Half molecule, half atom: a lower bound for masses 1, 1 and 2 and charges −1, −1 and 2

In the 3D continuum (ħ = 1), three particles with masses 1, 1 and 2 and charges −1, −1 and 2 have
H = p₁²/2 + p₂²/2 + p₃²/4 + 1/r₁₂ − 2/r₁₃ − 2/r₂₃.
E is the bottom of the spectrum at zero total momentum, with no exchange symmetry imposed.

Final and intermediate bounds are rounded outwards (lower ones down, upper ones up), with their coefficients and those of P rounded in the safe direction. Gaps come from the printed bounds.

1. The split. H is the sum of a molecule with 1 and 2 fixed and an atom with 3 fixed, so E is at least the sum of their lowest energies:
H′ = p₃²/4 + 0.72(1/r₁₂ − 1/r₁₃ − 1/r₂₃),
H″ = p₁²/2 + p₂²/2 + 0.28/r₁₂ − 1.28/r₁₃ − 1.28/r₂₃.
By scaling, H′ is at least 2·0.72² times the least value of ε + 1/R, where ε is the lowest level of h = −∇²/2 − 1/r₁ − 1/r₂ with centres R apart.

2. The molecule at a few distances. Put ξ = (r₁ + r₂)/R, η = (r₂ − r₁)/R, x = η² and ψ = (ξ + c)^σ·e^(−pξ)P(x), with σ = 2R/(2p) − 1. Then hψ/ψ + 2p²/R² = (GP/P − f)/(2r₁r₂), where y = 1/(ξ + c),
f = σ[2pc + σ + 1 − 2(p(c² − 1) + cσ)y + (σ − 1)(c² − 1)y²] and GP = (1 − x)(p²P − 2P′ − 4xP″) + 4xP′.
By Barta's inequality, P > 0 and GP ≥ P·max f prove that h is at least −2p²/R². P comes from the power series, and a polynomial is nonnegative on [0, 1] if its coefficients' running sums are.
R = 1.1, p = 0.928: σ = 2.2/1.856 − 1 ≈ 0.18534, and c = 0.92 gives f ≤ 0.5362 − 0.0103y + 0.0232y² ≤ 0.5372 for 0 < y ≤ 1/1.92. P = 1 + 0.16x has GP − 0.5372P = 0.003984 + 0.15065344x − 0.13778944x² ≥ 0. So R²ε ≥ −1.722368.
R = 1.8, p = 1.37: σ = 3.6/2.74 − 1 ≈ 0.31387, and c = 0.9 gives f ≤ 1.187 − 0.013y + 0.041y² ≤ 1.192 for 0 < y ≤ 1/1.9. P = 1 + 0.3424x + 0.0343x² has GP − 1.192P = 0.0001 + 0.00040976x + 0.06684151x² − 0.06437767x³ ≥ 0. So R²ε ≥ −3.7538.
R = 3, p = 2.04: σ = 6/4.08 − 1 ≈ 0.47059, and c = 0.9 gives f ≤ 2.421 − 0.033y + 0.048y² ≤ 2.421 for 0 < y ≤ 1/1.9. P = 1 + 0.87x + 0.21x² has GP − 2.421P = 0.0006 + 0.052722x + 0.944934x² − 0.873936x³ ≥ 0. So R²ε ≥ −8.3232.
R = 5.1, p = 3.07: σ = 10.2/6.14 − 1 ≈ 0.66124, and c = 0.9 gives f ≤ 4.753 − 0.015y + 0.043y² ≤ 4.758 for 0 < y ≤ 1/1.9. P = 1 + 2.333x + 1.288x² + 0.326x³ has GP − 4.758P = 0.0009 + 0.0049777x + 0.0026755x² + 3.0741382x³ − 3.0725174x⁴ ≥ 0. So R²ε ≥ −18.8498.
R = 8.7, p = 4.84: σ = 17.4/9.68 − 1 ≈ 0.79752, and c = 0.9 gives f ≤ 8.382 + 0.322y + 0.031y² ≤ 8.561 for 0 < y ≤ 1/1.9. P = 1 + 7.432x + 10.97x² + 6.945x³ + 2.463x⁴ + 0.569x⁵ has GP − 8.561P = 0.0006 + 0.0001072x + 0.0156028x² + 0.017815x³ + 0.0467178x⁴ + 13.3507046x⁵ − 13.3291664x⁶ ≥ 0. So R²ε ≥ −46.8512.

3. Between them. R²ε is concave, since in units of R the operator R²h is linear in R. So it lies above its chords, and for U = ε + 1/R:
R ≤ 0.73: the united atom gives R²ε ≥ −2R², and U ≥ −0.631.
0.73 to 1.1: R²ε ≥ 0.229 − 1.775R, so U ≥ 0.229/R² − 0.775/R ≥ −0.632, with the minimum at R = 0.73.
1.1 to 1.8: R²ε ≥ 1.470 − 2.903R, so U ≥ 1.470/R² − 1.903/R ≥ −0.616, with the minimum at R ≈ 1.54.
1.8 to 3: R²ε ≥ 3.100 − 3.808R, so U ≥ 3.100/R² − 2.808/R ≥ −0.636, with the minimum at R ≈ 2.21.
3 to 5.1: R²ε ≥ 6.715 − 5.013R, so U ≥ 6.715/R² − 4.013/R ≥ −0.600, with the minimum at R ≈ 3.35.
5.1 to 8.7: R²ε ≥ 20.823 − 7.779R, so U ≥ 20.823/R² − 6.779/R ≥ −0.552, with the minimum at R ≈ 6.14.
R ≥ 8.7: ε rises with R (Lieb and Simon), so U ≥ −46.8512/8.7² ≥ −0.619.
So H′ ≥ −2·0.72²·0.636 ≥ −0.660.

4. The atom. Without 0.28/r₁₂ the ground state is exp(−1.28r₁₃ − 1.28r₂₃), at −0.8192 − 0.8192 = −1.6384, and the next level is 0.6144 higher. The bare ground state has ⟨r₁₂⟩ = 35/(16·1.28) = 875/512, so by Cauchy–Schwarz 0.28/r₁₂ is at least 0.28/(875/512) times its projector. That lifts this one state and leaves the next level where it is.
H″ ≥ −1.6384 + min(0.28/(875/512), 0.6144) ≥ −1.475. Together, E ≥ −0.660 − 1.475 = −2.135.

5. Bazley's bound on the whole of H. With p₃² dropped, the bare state exp(−2r₁₃ − 2r₂₃) has ⟨r₁₂⟩ = 35/32, and the same projection gives E ≥ −4 + min(1/(35/32), 3/2) = −108/35 ≥ −3.086.

6. A trial state. Any state's mean energy bounds E from above. Put r₁₂ = x + y, r₁₃ = x + z, r₂₃ = y + z, with volume r₁₂r₁₃r₂₃ dx dy dz. For the weight exp(−αx − βy − γz), let Π = αβγ. In units of 1/Π³, the overlap (the integral of 1) is 2(α + β + γ)(αβ + αγ + βγ) − 4Π, and the integral of 1/r₁₂ is 2α²β² + (α + β + γ)Π. By parts, ψ = e^(−F) has ⟨p²⟩ = ⟨∇²F⟩/2. Between two exponentials with exponents a, b and a′, b′ at a particle, its p² gives (a + b)(a′ + b′) − (ab′ + a′b)(1 − cos θ), with θ the angle there, and the integral of 1 − cos θ₁ is 4α²(β + γ). Take ψ = φ + χ, with φ = exp(−2r₁₃ − r₂₃) and χ = exp(−r₁₃ − 2r₂₃).
φ² has (α, β, γ) = (4, 2, 6), Π = 48 and overlap 2·12·44 − 4·48 = 864. 1/r₁₂ gives 2·8² + 576 = 704, 1/r₁₃ gives 2·24² + 576 = 1728 and 1/r₂₃ gives 2·12² + 576 = 864.
Then p₁² gives 2·1728 = 3456, p₂² gives 864 and p₃² gives 2·1728 + 864 = 4320. The kinetic energy is (1/2)·3456 + (1/2)·864 + (1/4)·4320 = 3240 and the net attraction is −704 + 2·1728 + 2·864 = 4480.
φχ has (α, β, γ) = (3, 3, 6), Π = 54 and overlap 2·12·45 − 4·54 = 864. 1/r₁₂ gives 2·9² + 648 = 810, 1/r₁₃ gives 2·18² + 648 = 1296 and 1/r₂₃ gives 2·18² + 648 = 1296. The three 1 − cos θ give 324, 324 and 864.
Then p₁² gives 2·864 = 1728, p₂² gives 2·864 = 1728 and p₃² gives 9·864 − 5·864 = 3456. The kinetic energy is (1/2)·1728 + (1/2)·1728 + (1/4)·3456 = 2592 and the net attraction is −810 + 2·1296 + 2·1296 = 4374.
χ² mirrors φ², so φχ counts with the relative weight (8/9)³ = 512/729. The sums are about 1470.81 for the norm, 5060.44 for the kinetic energy and 7552 for the attraction.
Multiplying the exponents by λ gives ⟨H⟩ ≤ 3.4406λ² − 5.1345λ. At λ ≈ 0.7462, E ≤ −5.1345²/(4·3.4406) ≤ −1.915.

Result: −2.135 ≤ E ≤ −1.915. Relative to the trial state's total binding, 1.915, the gaps are 11.5% (molecule plus atom) and 61.1% (Bazley). A large basis gives −1.934 (uncertified), 0.201 above the lower bound and 0.019 below the upper.

Second case. Three particles with masses 1, 1 and 2 and charges −1, −1 and 4 have
H = p₁²/2 + p₂²/2 + p₃²/4 + 1/r₁₂ − 4/r₁₃ − 4/r₂₃.

1. The split.
H′ = p₃²/4 + 1.28(0.75/r₁₂ − 1/r₁₃ − 1/r₂₃),
H″ = p₁²/2 + p₂²/2 + 1/(25r₁₂) − 2.72/r₁₃ − 2.72/r₂₃.
By scaling, H′ is at least 2·1.28² times the least value of ε + 0.75/R, where ε is the lowest level of h = −∇²/2 − 1/r₁ − 1/r₂ with centres R apart.

2. The molecule at a few distances.
R = 0.83, p = 0.73: σ = 1.66/1.46 − 1 ≈ 0.13699, and c = 0.93 gives f ≤ 0.3418 − 0.0078y + 0.0160y² ≤ 0.3421 for 0 < y ≤ 1/1.93. P = 1 + 0.095x has GP − 0.3421P = 0.0008 + 0.055226x − 0.0506255x² ≥ 0. So R²ε ≥ −1.0658.
R = 1.3, p = 1.07: σ = 2.6/2.14 − 1 ≈ 0.21495, and c = 0.9 gives f ≤ 0.676 + 0.005y + 0.033y² ≤ 0.688 for 0 < y ≤ 1/1.9. P = 1 + 0.22x has GP − 0.688P = 0.0169 + 0.275618x − 0.251878x² ≥ 0. So R²ε ≥ −2.2898.
R = 1.7, p = 1.31: σ = 3.4/2.62 − 1 ≈ 0.29771, and c = 0.9 gives f ≤ 1.089 − 0.011y + 0.040y² ≤ 1.095 for 0 < y ≤ 1/1.9. P = 1 + 0.3105x + 0.0283x² has GP − 1.095P = 0.0001 + 0.00015155x + 0.05072808x² − 0.04856563x³ ≥ 0. So R²ε ≥ −3.4322.
R = 2.7, p = 1.88: σ = 5.4/3.76 − 1 ≈ 0.43617, and c = 0.9 gives f ≤ 2.103 − 0.030y + 0.047y² ≤ 2.103 for 0 < y ≤ 1/1.9. P = 1 + 0.71x + 0.14x² has GP − 2.103P = 0.0114 + 0.061894x + 0.490972x² − 0.494816x³ ≥ 0. So R²ε ≥ −7.0688.
R = 4.3, p = 2.68: σ = 8.6/5.36 − 1 ≈ 0.60448, and c = 0.9 gives f ≤ 3.886 − 0.042y + 0.046y² ≤ 3.886 for 0 < y ≤ 1/1.9. P = 1 + 1.64x + 0.67x² + 0.12x³ has GP − 3.886P = 0.0164 + 0.023696x + 0.229452x² + 0.62336x³ − 0.861888x⁴ ≥ 0. So R²ε ≥ −14.3648.

3. Between them. R²ε is concave, since in units of R the operator R²h is linear in R. So it lies above its chords, and for U = ε + 0.75/R:
R ≤ 0.62: the united atom gives R²ε ≥ −2R², and U ≥ −0.791.
0.62 to 0.83: R²ε ≥ 0.108 − 1.415R, so U ≥ 0.108/R² − 0.665/R ≥ −0.792, with the minimum at R = 0.62.
0.83 to 1.3: R²ε ≥ 1.096 − 2.605R, so U ≥ 1.096/R² − 1.855/R ≥ −0.785, with the minimum at R ≈ 1.18.
1.3 to 1.7: R²ε ≥ 1.423 − 2.856R, so U ≥ 1.423/R² − 2.106/R ≥ −0.780, with the minimum at R ≈ 1.35.
1.7 to 2.7: R²ε ≥ 2.750 − 3.637R, so U ≥ 2.750/R² − 2.887/R ≥ −0.758, with the minimum at R ≈ 1.91.
2.7 to 4.3: R²ε ≥ 5.243 − 4.56R, so U ≥ 5.243/R² − 3.81/R ≥ −0.693, with the minimum at R ≈ 2.75.
R ≥ 4.3: ε rises with R (Lieb and Simon), so U ≥ −14.3648/4.3² ≥ −0.777.
So H′ ≥ −2·1.28²·0.792 ≥ −2.60.

4. The atom. Without 1/(25r₁₂) the ground state is exp(−2.72r₁₃ − 2.72r₂₃), at −3.6992 − 3.6992 = −7.3984, and the next level is 2.7744 higher. The bare ground state has ⟨r₁₂⟩ = 35/(16·2.72) ≤ 0.8043, so by Cauchy–Schwarz 1/(25r₁₂) is at least 0.04/0.8043 times its projector.
H″ ≥ −7.3984 + min(0.04/0.8043, 2.7744) ≥ −7.35. Together, E ≥ −2.60 − 7.35 = −9.95.

5. Bazley's bound on the whole of H. With p₃² dropped, the bare state exp(−4r₁₃ − 4r₂₃) has ⟨r₁₂⟩ = 35/64, and the same projection gives E ≥ −16 + min(1/(35/64), 6) = −496/35 ≥ −14.18.

6. A trial state. Take ψ = φ + χ, with φ = exp(−r₁₂ − 4r₁₃ − 7r₂₃) and χ = exp(−r₁₂ − 7r₁₃ − 4r₂₃).
φ² has (α, β, γ) = (10, 16, 22), Π = 3520 and overlap 2·48·732 − 4·3520 = 56192. 1/r₁₂ gives 2·160² + 168960 = 220160, 1/r₁₃ gives 2·220² + 168960 = 265760 and 1/r₂₃ gives 2·352² + 168960 = 416768.
Then p₁² gives 220160 + 4·265760 = 1283200, p₂² gives 220160 + 7·416768 = 3137536 and p₃² gives 4·265760 + 7·416768 = 3980416. The kinetic energy is (1/2)·1283200 + (1/2)·3137536 + (1/4)·3980416 = 3205472 and the net attraction is −220160 + 4·265760 + 4·416768 = 2509952.
φχ has (α, β, γ) = (13, 13, 22), Π = 3718 and overlap 2·48·741 − 4·3718 = 56264. 1/r₁₂ gives 2·169² + 178464 = 235586, 1/r₁₃ gives 2·286² + 178464 = 342056 and 1/r₂₃ gives 2·286² + 178464 = 342056. The three 1 − cos θ give 23660, 23660 and 50336.
Then p₁² gives 40·56264 − 11·23660 = 1990300, p₂² gives 40·56264 − 11·23660 = 1990300 and p₃² gives 121·56264 − 65·50336 = 3536104. The kinetic energy is (1/2)·1990300 + (1/2)·1990300 + (1/4)·3536104 = 2874326 and the net attraction is −235586 + 4·342056 + 4·342056 = 2500862.
χ² mirrors φ², so φχ counts with the relative weight (160/169)³ ≈ 0.8485938. The sums are about 103937 for the norm, 5644610 for the kinetic energy and 4632170 for the attraction.
Multiplying the exponents by λ gives ⟨H⟩ ≤ 54.31λ² − 44.56λ. At λ ≈ 0.4102, E ≤ −44.56²/(4·54.31) ≤ −9.14.

Result: −9.95 ≤ E ≤ −9.14. Relative to the trial state's total binding, 9.14, the gaps are 8.9% (molecule plus atom) and 55.1% (Bazley). A large basis gives −9.20 (uncertified).